Kerr modes with pair creation on an infinite decorated chain of three sites per cell

The a are boson annihilation operators, with no limit on the numbers n = a†a. H is the sum of h over all shifts of the site numbers by multiples of 3. Enclose the ground-state energy per cell, e₀, for
  (a) h = −4a₁†a₁ − 4a₂†a₂ + a₃†a₃ + a₁†²a₁² + a₂†²a₂² + 3a₃†²a₃² − (6a₁a₂ + 4a₁a₃ + 2a₁a₄ + 6a₁a₅ + 6a₁² + 4a₂a₆ + 8a₂² + 8a₃² + h.c.)
  (b) h = −4a₂†a₂ − 4a₃†a₃ + 2a₁†²a₁² + 3a₂†²a₂² + a₃†²a₃² − (a₁a₂ + a₁a₃ + a₁a₄ + 2a₁a₅ + 8a₁² + 2a₂a₆ + 8a₂² + 8a₃² + h.c.)
  (c) h = a₁†a₁ − 8a₂†a₂ + a₃†a₃ + a₁†²a₁² + 2a₂†²a₂² + a₃†²a₃² − (4a₁a₂ + 4a₁a₃ + 6a₁a₄ + 6a₁a₅ + 2a₁² + 4a₂a₆ + 12a₂² + 2a₃² + h.c.)
  (d) h = 4a₂†a₂ + a₁†²a₁² + a₂†²a₂² + a₃†²a₃² − (a₁a₂ + 2a₁a₃ + 4a₁a₄ + a₁a₅ + 3a₁² + 2a₂a₆ + 6a₂² + 6a₃² + h.c.)

Bounds are rounded outwards (lower ones down, upper ones up). Percentages come from the rounded numbers as printed.

(a) With |A|² = A†A, put each term that changes the n's into a square:
  6|a₁ − a₂†|² = 6 + 6a₁†a₁ + 6a₂†a₂ − (6a₁a₂ + h.c.)
  2|a₁ − 2a₃†|² = 8 + 2a₁†a₁ + 8a₃†a₃ − (4a₁a₃ + h.c.)
  2|a₁ − a₄†|² = 2 + 2a₁†a₁ + 2a₄†a₄ − (2a₁a₄ + h.c.)
  6|a₁ − a₅†|² = 6 + 6a₁†a₁ + 6a₅†a₅ − (6a₁a₅ + h.c.)
  2|a₂ − 2a₆†|² = 8 + 2a₂†a₂ + 8a₆†a₆ − (4a₂a₆ + h.c.)
  (1/2)|−12 + a₁²|² = 72 + (1/2)a₁†²a₁² − (6a₁² + h.c.)
  (2/3)|−12 + a₂²|² = 96 + (2/3)a₂†²a₂² − (8a₂² + h.c.)
  (8/5)|−5 + a₃²|² = 40 + (8/5)a₃†²a₃² − (8a₃² + h.c.)
Since a†²a² = n(n − 1), what is left, up to shifts, is −238 and a function of each whole number n:
  (1/2)n₁(n₁ − 1) − 22n₁ ≥ −253, at n₁ = 22
  (1/3)n₂(n₂ − 1) − 18n₂ ≥ −252, at n₂ = 27
  (7/5)n₃(n₃ − 1) − 15n₃ ≥ −48, at n₃ = 6
The squares are nonnegative, so adding all this gives e₀ ≥ −791.

For an upper bound, take coherent states with α = (4, 4, 2) in every cell, which replace each a and a† by its α. Then ⟨h⟩ = −4·16 − 4·16 + 4 + 256 + 256 + 3·16 − 12·16 − 8·8 − 4·16 − 12·16 − 12·16 − 8·8 − 16·16 − 16·4 = −652.

Hence −791 ≤ e₀ ≤ −652, a gap of 21% of the trial energy's depth below the vacuum (at 0).

(b) Take
  |a₁ − a₂†|² = 1 + a₁†a₁ + a₂†a₂ − (a₁a₂ + h.c.)
  (1/6)|3a₁ − 2a₃†|² = 2/3 + (3/2)a₁†a₁ + (2/3)a₃†a₃ − (a₁a₃ + h.c.)
  |a₁ − a₄†|² = 1 + a₁†a₁ + a₄†a₄ − (a₁a₄ + h.c.)
  2|a₁ − a₅†|² = 2 + 2a₁†a₁ + 2a₅†a₅ − (2a₁a₅ + h.c.)
  (1/3)|3a₂ − 2a₆†|² = 4/3 + 3a₂†a₂ + (4/3)a₆†a₆ − (2a₂a₆ + h.c.)
  (4/3)|−6 + a₁²|² = 48 + (4/3)a₁†²a₁² − (8a₁² + h.c.)
  2|−4 + a₂²|² = 32 + 2a₂†²a₂² − (8a₂² + h.c.)
  (8/11)|−11 + a₃²|² = 88 + (8/11)a₃†²a₃² − (8a₃² + h.c.)
What is left, up to shifts, is −174 and
  (2/3)n₁(n₁ − 1) − (13/2)n₁ ≥ −115/6, at n₁ = 5
  n₂(n₂ − 1) − 10n₂ ≥ −30, at n₂ = 5
  (3/11)n₃(n₃ − 1) − 6n₃ ≥ −36, at n₃ = 11
So e₀ ≥ −1555/6 ≥ −259.1667.

For an upper bound, take coherent states with α = (2.5, 2, 3.5) in every cell. Then ⟨h⟩ = −4·4 − 4·12.25 + 2·39.0625 + 3·16 + 150.0625 − 2·5 − 2·8.75 − 2·6.25 − 4·5 − 16·6.25 − 4·7 − 16·4 − 16·12.25 = −236.8125.

Hence −259.1667 ≤ e₀ ≤ −236.8125, a gap of 9.4% of the trial energy's depth below the vacuum (at 0).

(c) Take
  4|a₁ − a₂†|² = 4 + 4a₁†a₁ + 4a₂†a₂ − (4a₁a₂ + h.c.)
  (1/3)|3a₁ − 4a₃†|² = 16/3 + 3a₁†a₁ + (16/3)a₃†a₃ − (4a₁a₃ + h.c.)
  6|a₁ − a₄†|² = 6 + 6a₁†a₁ + 6a₄†a₄ − (6a₁a₄ + h.c.)
  6|a₁ − a₅†|² = 6 + 6a₁†a₁ + 6a₅†a₅ − (6a₁a₅ + h.c.)
  (1/3)|3a₂ − 4a₆†|² = 16/3 + 3a₂†a₂ + (16/3)a₆†a₆ − (4a₂a₆ + h.c.)
  (1/6)|−12 + a₁²|² = 24 + (1/6)a₁†²a₁² − (2a₁² + h.c.)
  (12/11)|−11 + a₂²|² = 132 + (12/11)a₂†²a₂² − (12a₂² + h.c.)
  (2/7)|−7 + a₃²|² = 14 + (2/7)a₃†²a₃² − (2a₃² + h.c.)
What is left, up to shifts, is −590/3 and
  (5/6)n₁(n₁ − 1) − 24n₁ ≥ −185, at n₁ = 15
  (10/11)n₂(n₂ − 1) − 21n₂ ≥ −132, at n₂ = 12
  (5/7)n₃(n₃ − 1) − (29/3)n₃ ≥ −113/3, at n₃ = 7
So e₀ ≥ −1654/3 ≥ −551.3334.

For an upper bound, take coherent states with α = (3.5, 3.5, 2.5) in every cell. Then ⟨h⟩ = 12.25 − 8·12.25 + 6.25 + 150.0625 + 2·150.0625 + 39.0625 − 8·12.25 − 8·8.75 − 12·12.25 − 12·12.25 − 4·12.25 − 8·8.75 − 24·12.25 − 4·6.25 = −490.25.

Hence −551.3334 ≤ e₀ ≤ −490.25, a gap of 12% of the trial energy's depth below the vacuum (at 0).

(d) Take
  (1/2)|2a₁ − a₂†|² = 1/2 + 2a₁†a₁ + (1/2)a₂†a₂ − (a₁a₂ + h.c.)
  2|a₁ − a₃†|² = 2 + 2a₁†a₁ + 2a₃†a₃ − (2a₁a₃ + h.c.)
  4|a₁ − a₄†|² = 4 + 4a₁†a₁ + 4a₄†a₄ − (4a₁a₄ + h.c.)
  |a₁ − a₅†|² = 1 + a₁†a₁ + a₅†a₅ − (a₁a₅ + h.c.)
  (1/10)|5a₂ − 4a₆†|² = 8/5 + (5/2)a₂†a₂ + (8/5)a₆†a₆ − (2a₂a₆ + h.c.)
  (1/3)|−9 + a₁²|² = 27 + (1/3)a₁†²a₁² − (3a₁² + h.c.)
  |−6 + a₂²|² = 36 + a₂†²a₂² − (6a₂² + h.c.)
  (3/4)|−8 + a₃²|² = 48 + (3/4)a₃†²a₃² − (6a₃² + h.c.)
What is left, up to shifts, is −1201/10 and
  (2/3)n₁(n₁ − 1) − 13n₁ ≥ −70, at n₁ = 10
  nothing on site 2
  (1/4)n₃(n₃ − 1) − (18/5)n₃ ≥ −74/5, at n₃ = 8
So e₀ ≥ −2049/10 = −204.9.

For an upper bound, take coherent states with α = (3, 2.5, 3) in every cell. Then ⟨h⟩ = 4·6.25 + 81 + 39.0625 + 81 − 2·7.5 − 4·9 − 8·9 − 2·7.5 − 6·9 − 4·7.5 − 12·6.25 − 12·9 = −178.9375.

Hence −204.9 ≤ e₀ ≤ −178.9375, a gap of 15% of the trial energy's depth below the vacuum (at 0).